The magnetization curve of the spin-1 Heisenberg cross-coupled ladder

Each cell n ∈ ℤ has spins aₙ and bₙ of length 1 (ħ = 1), and

H = H₀ − h Sᶻ_total, with H₀ = Σₙ [aₙ·aₙ₊₁ + bₙ·bₙ₊₁ + 2 aₙ·bₙ + 1.5 (aₙ·bₙ₊₁ + bₙ·aₙ₊₁)].

Bound M, the ground state's Sᶻ per cell, for h ≥ 0.

Bounds on energies, M and h are rounded outwards (lower ones down, upper ones up). Widths come from the printed bounds.

Let e(h) be the ground-state energy per cell. At h = 6, the translates of

K = a₁·a₂ + b₁·b₂ + a₁·b₁ + a₂·b₂ + 1.5 a₁·b₂ + 0.75 b₁·a₂ + 0.75 b₂·a₃ − 3 aᶻ₁ − 2.25 aᶻ₂ − 0.75 aᶻ₃ − 2 bᶻ₁ − 4 bᶻ₂

add up to H. The lowest sectors of K begin at −7.058 for total Sᶻ = 0 (51 states), −7.599 for 1 (45), −7.681 for 2 (30) and −7.660 for 3 (15). So e(6) ≥ −7.681.

Below, L ≤ e comes in the same way from clusters of up to six spins, with the best added operator that cancels between translates. These are separate certificates, which are not printed, and L(6) = −7.436 improves on the bound from K. A matrix-product state with ⟨H₀⟩ ≤ ε and magnetization m (both rounded safely) gives e ≤ U = ε − hm, rounded up. Reversing all spins shows that M ≥ 0 for h > 0. A ground state at h is a trial state at h′, so (h′ − h)M ≤ U(h) − L(h′), and the best h′ on each side gives the last column. A cluster certificate proves M = 2 for h > 10.001.

h | ε | m | U | L | proved M
0 | −4.6038 | 0 | −4.6038 | −4.74 | within ±0.16
1 | −4.5423 | 0.0685 | −4.6108 | −4.756 | 0 to 0.31
2 | −4.2638 | 0.257 | −4.7778 | −4.912 | 0.02 to 0.49
3 | −3.8107 | 0.438 | −5.1247 | −5.262 | 0.21 to 0.67
4 | −3.1464 | 0.6275 | −5.6564 | −5.793 | 0.39 to 0.87
5 | −2.2727 | 0.8217 | −6.3812 | −6.517 | 0.58 to 1.06
6 | −1.2135 | 1.0143 | −7.2993 | −7.436 | 0.78 to 1.23
7 | 0.0883 | 1.2143 | −8.4118 | −8.524 | 0.97 to 1.42
8 | 1.7174 | 1.4315 | −9.7346 | −9.827 | 1.21 to 1.60
9 | 3.2891 | 1.6167 | −11.2612 | −11.334 | 1.43 to 1.74
10 | 7.00001 | 2 | −12.99999 | −13.00001 | 1.66 to 2
11 | 7 | 2 | −15 | −15 | 2

The trial magnetization rises at every step of this grid until it saturates.

At h = 5, the rows 4 and 6 give (−5.793 + 6.3812)/1 ≤ M ≤ (−6.3812 + 7.436)/1. That interval depends on the cluster (a run of sites in the order a₁, b₁, a₂, …) as follows. The row a₁…a₃ beats the −7.681 of K on the same cluster, because K has only simple weights and no other added operator.

best of up to three clusters of each length, by the sum of both L | L(4) | L(6) | M(5) | width, as a part of saturation | time
a₁…b₂ | −6.50001 | −8.00001 | 0 to 1.62 | 81% | 0.1 s
a₁…a₃ | −6.039 | −7.547 | 0.34 to 1.17 | 42% | 0.4 s
first table (up to 6 spins) | −5.793 | −7.436 | 0.58 to 1.06 | 24% | 2 s

The rounded table can't prove an exactly flat plateau, but it limits how wide one can be. A state of magnetization M has ⟨H₀⟩ ≥ L + hM for every row of the first table. To be a ground state it must lie at or below every trial energy, which is possible only between the fields listed here for chosen values of M.

M | ⟨H₀⟩ ≥ | lowest h | highest h
0 | −4.74 | 0 | (−4.2638 + 4.74)/0.257 ≤ 1.86
1 | −1.436 | (−1.436 + 2.2727)/(1 − 0.8217) ≥ 4.69 | (0.0883 + 1.436)/(1.2143 − 1) ≤ 7.12